Temple's inequality by Wick ordering in three dimensions

A particle in three dimensions has H = −∇² + V with V = x²z² + y⁴/2 + y²z²/4 + 2z⁴ + 4x² (ħ²/2m = 1). E₀ is its lowest energy. Enclose E₀ from the mean and variance of H in a Gaussian.

Bounds are rounded outwards (lower ones down, upper ones up), and energy variances are rounded up. Gaps and percentages come from the rounded numbers as printed.

The ground state is unchanged by every reversal of coordinates that keeps V; let E₁ be the next such level. With V₀ = 4x² + 9y²/4 + 9z²/4,
  V − V₀ = (1/2)(y² + z²/4 − 9/4)² + (63/32)(z² − 3/7)² + x²z² − 81/28
V₀'s first such excited state is the one that grows as y² times its Gaussian, at 2 + 3/2 + 3/2 + 3 + 3 = 11, so E₁ ≥ 11 − 81/28 > 81/10 = ρ. If E₁ ≥ ρ, then (H − E₀)(H − ρ) ≥ 0, so a state of mean energy η < ρ and variance σ² gives Temple's bounds η − σ²/(ρ − η) ≤ E₀ ≤ η.

If a Gaussian φ² gives x the variance α, the Wick powers :x²: = x² − α, :x³: = x³ − 3αx and :x⁴: = x⁴ − 6αx² + 3α² are orthogonal, with ⟨(:xⁿ:)²⟩ = n!αⁿ. Mixed powers are their products. In them, the constant term of Hφ/φ is η and the rest gives σ².

Take φ = e^(−x² − y²/2 − z²), with variances (1/4, 1/2, 1/4). Then
  Hφ/φ = x²z² + y⁴/2 + y²z²/4 + 2z⁴ − y² − 4z² + 5
    = :x²z²: + (1/2):y⁴: + (1/4):y²z²: + 2:z⁴: + (1/4):x²: + (9/16):y²: − (5/8):z²: + 139/32
  σ² = (1/64) + (1/2)²(3/2) + (1/4)²(1/16) + 2²(3/32) + (1/4)²(1/8) + (9/16)²(1/2) + (5/8)²(1/8) ≤ 0.985
with 38% of that from :y⁴:. So η = 139/32 and E₀ ≥ 139/32 − 0.985/(81/10 − 139/32) > 4.081.

Take φ = e^(−x² − 2y²/3 − z²), with variances (1/4, 3/8, 1/4). Then
  Hφ/φ = x²z² + y⁴/2 + y²z²/4 + 2z⁴ − 16y²/9 − 4z² + 16/3
    = :x²z²: + (1/2):y⁴: + (1/4):y²z²: + 2:z⁴: + (1/4):x²: − (85/144):y²: − (21/32):z²: + 833/192
  σ² = (1/64) + (1/2)²(243/512) + (1/4)²(9/256) + 2²(3/32) + (1/4)²(1/8) + (85/144)²(9/32) + (21/32)²(1/8) ≤ 0.672
with 56% of that from :z⁴:. So η = 833/192 and E₀ ≥ 833/192 − 0.672/(81/10 − 833/192) > 4.159.

So 4.159 ≤ E₀ ≤ 4.339, a gap of 4.2% of the zero-point energy. Numerically (uncertified) E₀ ≈ 4.2774. On the same scale the lower bounds 4.081 and 4.159 miss it by 4.6% and 2.8%, and the upper bounds 4.344 and 4.339 by 1.6% and 1.4%.